The Jordan–Wigner solution of the XY model in a field on a triangle

Each site has a spin ½ with Pauli matrices X, Y, Z, and a string is a product of these. Enclose the lowest eigenvalue E₀ of
  (a) H = 2X₁X₂ + 2X₂X₃ + 2X₁X₃ − Y₁Y₂ − Y₂Y₃ − Y₁Y₃ − Z₁ − Z₂ − Z₃
  (b) H = −2X₁X₂ − 2X₂X₃ − 2X₁X₃ − Y₁Y₂ − Y₂Y₃ − Y₁Y₃ − Z₁ − Z₂ − Z₃
  (c) H = −X₁X₂ − X₂X₃ − X₁X₃ + Y₁Y₂ + Y₂Y₃ + Y₁Y₃ − 2Z₁ − 2Z₂ − 2Z₃
  (d) H = X₁X₂ + X₂X₃ + X₁X₃ + Y₁Y₂ + Y₂Y₃ + Y₁Y₃ − 3Z₁ − 3Z₂ − 3Z₃

(a) Let aⱼ = Z₁⋯Zⱼ₋₁Xⱼ and bⱼ = Z₁⋯Zⱼ₋₁Yⱼ, which all anticommute and square to 1. The parity Π = Z₁Z₂Z₃ commutes with H. Then X₁X₂ = ia₂b₁, X₂X₃ = ia₃b₂, X₁X₃ = −ia₁b₃Π, Y₁Y₂ = ia₁b₂, Y₂Y₃ = ia₂b₃, Y₁Y₃ = −ia₃b₁Π, Z₁ = −ia₁b₁, Z₂ = −ia₂b₂, Z₃ = −ia₃b₃. So H = Σ Mⱼₖ iaⱼbₖ in each sector. Rotating the a's and the b's separately makes M diagonal, so the levels are Σ ±ε over its singular values ε. The level −Σε has Π = sign det M, and each change of a sign flips Π.

For Π = 1, M = [[1, −1, −2], [2, 1, −1], [1, 2, 1]] and MMᵀ = [[6, 3, −3], [3, 6, 3], [−3, 3, 6]], with characteristic polynomial x³ − 18x² + 81x = x(x − 9)². Its roots x = ε² give
  ε² = 9, so ε = 3, twice
  ε² = 0, so ε = 0
As det M = 0, a zero mode fixes the parity at no cost. The lowest level is −3 − 3 = −6.

For Π = −1, M = [[1, −1, 2], [2, 1, −1], [−1, 2, 1]] and MMᵀ = [[6, −1, −1], [−1, 6, −1], [−1, −1, 6]], with characteristic polynomial x³ − 18x² + 105x − 196 = (x − 7)²(x − 4). Its roots x = ε² give
  ε² = 7, so ε = √7, twice
  ε² = 4, so ε = 2
As det M = 14, the lowest mode must be excited. The lowest level is −√7 − √7 + 2 = 2 − 2√7 ≈ −3.2915.

So E₀ = −6, and the ground state has Π = 1. The term-by-term bound, −12, is 100% too low.

(b) For Π = 1, M = [[1, −1, 2], [−2, 1, −1], [1, −2, 1]] and MMᵀ = [[6, −5, 5], [−5, 6, −5], [5, −5, 6]], with characteristic polynomial x³ − 18x² + 33x − 16 = (x − 16)(x − 1)². Its roots x = ε² give
  ε² = 16, so ε = 4
  ε² = 1, so ε = 1, twice
As det M = 4, no mode need be excited. The lowest level is −1 − 1 − 4 = −6.

For Π = −1, M = [[1, −1, −2], [−2, 1, −1], [−1, −2, 1]] and MMᵀ = [[6, −1, −1], [−1, 6, −1], [−1, −1, 6]], with characteristic polynomial x³ − 18x² + 105x − 196 = (x − 7)²(x − 4). Its roots x = ε² give
  ε² = 7, so ε = √7, twice
  ε² = 4, so ε = 2
As det M = −14, no mode need be excited. The lowest level is −2 − √7 − √7 = −2 − 2√7 ≈ −7.2915.

So E₀ = −2 − 2√7 ≈ −7.2915, and the ground state has Π = −1. The term-by-term bound, −12, is 65% too low.

(c) For Π = 1, M = [[2, 1, 1], [−1, 2, 1], [−1, −1, 2]] and MMᵀ = [[6, 1, −1], [1, 6, 1], [−1, 1, 6]], with characteristic polynomial x³ − 18x² + 105x − 196 = (x − 7)²(x − 4). Its roots x = ε² give
  ε² = 7, so ε = √7, twice
  ε² = 4, so ε = 2
As det M = 14, no mode need be excited. The lowest level is −2 − √7 − √7 = −2 − 2√7 ≈ −7.2915.

For Π = −1, M = [[2, 1, −1], [−1, 2, 1], [1, −1, 2]] and MMᵀ = [[6, −1, −1], [−1, 6, −1], [−1, −1, 6]], with characteristic polynomial x³ − 18x² + 105x − 196 = (x − 7)²(x − 4). Its roots x = ε² give
  ε² = 7, so ε = √7, twice
  ε² = 4, so ε = 2
As det M = 14, the lowest mode must be excited. The lowest level is −√7 − √7 + 2 = 2 − 2√7 ≈ −3.2915.

So E₀ = −2 − 2√7 ≈ −7.2915, and the ground state has Π = 1. The term-by-term bound, −12, is 65% too low.

(d) For Π = 1, M = [[3, 1, −1], [1, 3, 1], [−1, 1, 3]] and MMᵀ = [[11, 5, −5], [5, 11, 5], [−5, 5, 11]], with characteristic polynomial x³ − 33x² + 288x − 256 = (x − 16)²(x − 1). Its roots x = ε² give
  ε² = 16, so ε = 4, twice
  ε² = 1, so ε = 1
As det M = 16, no mode need be excited. The lowest level is −1 − 4 − 4 = −9.

For Π = −1, M = [[3, 1, 1], [1, 3, 1], [1, 1, 3]] and MMᵀ = [[11, 7, 7], [7, 11, 7], [7, 7, 11]], with characteristic polynomial x³ − 33x² + 216x − 400 = (x − 25)(x − 4)². Its roots x = ε² give
  ε² = 25, so ε = 5
  ε² = 4, so ε = 2, twice
As det M = 20, the lowest mode must be excited. The lowest level is −2 − 5 + 2 = −5.

So E₀ = −9, and the ground state has Π = 1. The term-by-term bound, −15, is 67% too low.